Ground-state bootstrap of a circuit of four Josephson junctions on three islands

Superconducting islands 1, 2 and 3 and the ground, 0, are joined by the junctions 1–0, 2–0 (area 0.75), 2–3 (flux phase π/2) and 3–0 (area 0.5, two pairs at a time). A junction of the default area, 1, has capacitance C and Josephson energy 0.5, in units of e²/2C. A further capacitance 0.5C joins each of 1–2 and 2–3. H = 4nᵀc⁻¹n + V, where c is the capacitance matrix in units of C, nⱼ = −i ∂/∂φⱼ counts Cooper pairs, with no cut-off, and
  V = −0.5 cos φ₁ − 0.375 cos φ₂ + 0.5 sin(φ₂ − φ₃) − 0.25 cos 2φ₃.
Bound the ground energy E₀ on both sides.

Bounds, including derived ones, are rounded outwards (lower ones down, upper ones up). Gaps and growth factors come from the printed numbers, and keep two significant digits.

Here c = [1.5, −0.5, 0; −0.5, 2.75, −1.5; 0, −1.5, 2], so the charging energy is (104n₁² + 64n₁n₂ + 48n₁n₃ + 96n₂² + 144n₂n₃ + 124n₃²)/35. The ground state is invariant under (φ₁, φ₂, φ₃) → (−φ₁, −φ₂, −φ₃ + π). For an angle θ, write i[H, θ] = 2κm with [θ, m] = i, and V′ = i[m, V]. The stationarity of m sin tθ is the recursion 2κt⟨m cos tθ m⟩ = ⟨V′ sin tθ⟩ − ½κt³⟨cos tθ⟩. For instance, at t = 1:
  θ = φ₁: κ = 104/35, m = (13n₁ + 4n₂ + 3n₃)/13, V′ = (13 sin φ₁ + 3 sin φ₂ + cos(φ₂ − φ₃) + 3 sin 2φ₃)/26
    ⟨m cos θ m⟩ = (455 − 2704⟨cos φ₁⟩ − 455⟨cos 2φ₁⟩ − 105⟨cos(φ₁ + φ₂)⟩ + 105⟨cos(φ₁ − φ₂)⟩ + 35⟨sin(φ₁ + φ₂ − φ₃)⟩ − 105⟨cos(φ₁ + 2φ₃)⟩ + 105⟨cos(φ₁ − 2φ₃)⟩ + 35⟨sin(φ₁ − φ₂ + φ₃)⟩)/10816
  θ = φ₂: κ = 96/35, m = (4n₁ + 12n₂ + 9n₃)/12, V′ = (4 sin φ₁ + 9 sin φ₂ + 3 cos(φ₂ − φ₃) + 9 sin 2φ₃)/24
    ⟨m cos θ m⟩ = (315 − 2304⟨cos φ₂⟩ + 105⟨sin φ₃⟩ − 140⟨cos(φ₁ + φ₂)⟩ + 140⟨cos(φ₁ − φ₂)⟩ − 315⟨cos 2φ₂⟩ + 105⟨sin(2φ₂ − φ₃)⟩ − 315⟨cos(φ₂ + 2φ₃)⟩ + 315⟨cos(φ₂ − 2φ₃)⟩)/9216

For a real periodic F, H is the local energy ε = (H exp F)/exp F plus a positive form in the operators ∂ⱼ − ∂ⱼF. Take
  F = 0.15 cos φ₁ + 0.12 cos φ₂ − 0.19 sin(φ₂ − φ₃) + 0.02 cos 2φ₃
  ∂₁F = −0.15 sin φ₁
  ∂₂F = −0.12 sin φ₂ − 0.19 cos(φ₂ − φ₃)
  ∂₃F = 0.19 cos(φ₂ − φ₃) − 0.04 sin 2φ₃
  ε = (−16661 − 9500 cos φ₁ − 8025 cos φ₂ − 2736 sin φ₃ + 5850 cos 2φ₁ + 2880 cos(φ₁ + φ₂) − 2880 cos(φ₁ − φ₂) + 3456 cos 2φ₂ + 1976 sin(φ₂ + φ₃) + 15300 sin(φ₂ − φ₃) + 5850 cos 2φ₃ − 1140 sin(φ₁ + φ₂ − φ₃) + 720 cos(φ₁ + 2φ₃) − 720 cos(φ₁ − 2φ₃) − 1140 sin(φ₁ − φ₂ + φ₃) − 2736 sin(2φ₂ − φ₃) + 1728 cos(φ₂ + 2φ₃) − 1728 cos(φ₂ − 2φ₃) − 6859 cos(2φ₂ − 2φ₃) − 1976 sin(φ₂ − 3φ₃) + 496 cos 4φ₃)/175000
A sum of squares proves ε ≥ −0.33, so E₀ ≥ −0.33.

At level L, an operator O combines products of up to L of V's exponentials, and of up to L − 1 with one nⱼ. Every state has ⟨O†O⟩ ≥ 0, and the ground state is stationary and has ⟨O†[H, O]⟩ ≥ 0 too. The least and greatest ⟨H⟩ that they allow bound E₀, by exactly checked semidefinite duals. The gap is from the lower bound to the best trial energy, relative to the energy gained from V, −E₀ ≈ 0.126.

L | operators | lower, from ⟨O†O⟩ alone | lower | upper | gap | seconds
1 | 12 | −0.261 | −0.145 | none | 0.15 | 0.09
2 | 68 | −0.12663 | −0.125653 | 1.983 | 1.6×10⁻⁴ | 13

Trial states give E₀ ≤ −0.069 (a product state) and E₀ ≤ −0.125633 (all |nⱼ| ≤ 9). The bootstrap's upper bound can't pass about 0.97, the ground energy with n shifted by (0.5, 0, 0.5), whose commutators are the same. With constraints left out at level 2:

restriction | lower | distance from the best trial energy grows by
no exponential multiplies an nⱼ | −0.1270 | ×68
no new operator uses φ₂ | −0.1271 | ×73
no new operator uses φ₂ − φ₃ | −0.1294 | ×190

The constraints bound other means too. The last two columns are uncertified.

mean of | certified at level 2, with ⟨H⟩ ≤ the trial energy | an optimum of ⟨O†O⟩ ≥ 0 at level 1 | product state
cos φ₁ | [0.1640, 0.1652] | 0.29 | 0.16
cos φ₂ | [0.1346, 0.1359] | 0.29 | 0.14
sin(φ₂ − φ₃) | [−0.2216, −0.2199] | −0.37 | −0.0025
cos 2φ₃ | [0.01745, 0.01770] | 0.13 | 0.018

O = cos(φ₂ − φ₃) has zero mean, ⟨O[H, O]⟩ ≤ 1.107 and ⟨O²⟩ ≥ 0.49, so E₁ − E₀ ≤ 2.260 (diagonalization gives 2.204). Second-order perturbation theory gives −0.12747, which is provably too low.